An electron in a layer with image forces and an electric field: local-energy bounds

In effective atomic units, H = −½ d²/dz² − 0.25/z + 0.25z − 0.125/(4 − z) acts in the 1D continuum region 0 < z < 4, with ψ = 0 on both walls. Each wall attracts the electron through one image charge, and images of images are neglected. The electric force is 0.25, towards the left wall. Bound E, the second level, from both sides.

Bounds are rounded outwards (lower ones down, upper ones up). Gaps come from the printed numbers.

Put z = 4x and write ψ = f(x). On 0 < x < 1,
  Hf = [−(x − x²)f″ − (2 − x − 32x² + 32x³)f]/(32x − 32x²).
The boundary conditions are f(0) = 0 and f(1) = 0. Any such f with one simple node and a bounded local energy e = Hf/f is the second eigenfunction of H − e, with eigenvalue 0, so E lies between the extremes of e. The node is put at x = 3/7. For e to stay finite, f needs f″(0) = −2f′(0), f″(1) = f′(1) and f″(3/7) = 0.

The simplest choice is f = 1485x − 1485x² − 15438x³ + 35766x⁴ − 27727x⁵ + 7399x⁶ = x(1 − x)(3 − 7x)(495 + 1155x − 2451x² + 1057x³). Then e = (31371 − 12362x + 35903x² − 78432x³ + 33824x⁴)/(15840 + 36960x − 78432x² + 33824x³), which is least at x = 1 and greatest at x = 0, so 161/128 ≤ E ≤ 1.981.

Degree 8 allows:
  f = x(1 − x)(3 − 7x)(90 + 210x − 236x² − 455x³ + 676x⁴ − 237x⁵) = 270x − 270x² − 2178x³ + 2465x⁴ + 4926x⁵ − 10656x⁶ + 7102x⁷ − 1659x⁸,
  f′ = 270 − 540x − 6534x² + 9860x³ + 24630x⁴ − 63936x⁵ + 49714x⁶ − 13272x⁷,
  f″ = −540 − 13068x + 29580x² + 98520x³ − 319680x⁴ + 298284x⁵ − 92904x⁶,
  (32x − 32x²)·Hf = 13338x² − 29922x³ − 93328x⁴ + 349757x⁵ − 443150x⁶ + 445080x⁷ − 581108x⁸ + 566597x⁹ − 280352x¹⁰ + 53088x¹¹,
  e = (4446 + 9292x − 16038x² + 4807x³ − 14323x⁴ + 21632x⁵ − 7584x⁶)/(2880 + 6720x − 7552x² − 14560x³ + 21632x⁴ − 7584x⁵).
Expand both polynomials in x^j(1 − x)^(6 − j):
j | numerator | denominator | ratio
0 | 4446 | 2880 | 1.544
1 | 35968 | 24000 | 1.499
2 | 97112 | 69248 | 1.402
3 | 122495 | 80032 | 1.531
4 | 63480 | 43040 | 1.475
5 | 16391 | 12672 | 1.293
6 | 2232 | 1536 | 1.453
The denominators are positive, so f has no other zero and e is a weighted mean of the ratios. Rows 5 and 0 prove 1.293 ≤ E ≤ 1.544. Subdivision sharpens that to 1.395 ≤ E ≤ 1.544, with e least near x = 0.89.

The next level is Δ ≈ 1.50 higher. Polynomials that share a numerical solution's node, near x = 0.4334, are fitted to flatten e about its energy. Checked exactly, they give:
degree | lower | upper | gap/Δ | seconds
8 | 1.428 | 1.475 | 0.031 | 0.05
10 | 1.4510 | 1.4551 | 0.0027 | 0.02
12 | 1.45281 | 1.45297 | 1.1e-4 | 0.03
14 | 1.4528850 | 1.4528877 | 1.8e-6 | 0.03
17 | 1.452886349 | 1.452886362 | 8.7e-9 | 0.07

At E ≈ 1.4529 the eigenfunction's series begins x − x² − 7.58x³ + 7.80x⁴ + 15.6x⁵, and f/270 begins x − x² − 8.07x³ + 9.13x⁴ + 18.2x⁵. The printed f of degree 8 has ⟨z⟩ ≈ 2.099, against 2.103 for the eigenfunction (both uncertified). Its bounds are 0.099 Δ apart, while its mean energy is only 1.3e-4 Δ above E (from unrounded values). With the node held at 3/7, the fit of degree 17 gives only 1.427 ≤ E ≤ 1.497, a gap of 0.047 Δ.

Local-energy bounds on the first levels:
level | lower | upper
1 | 0.5208 | 0.5209
2 | 1.4528 | 1.4529
3 | 2.9521 | 2.9522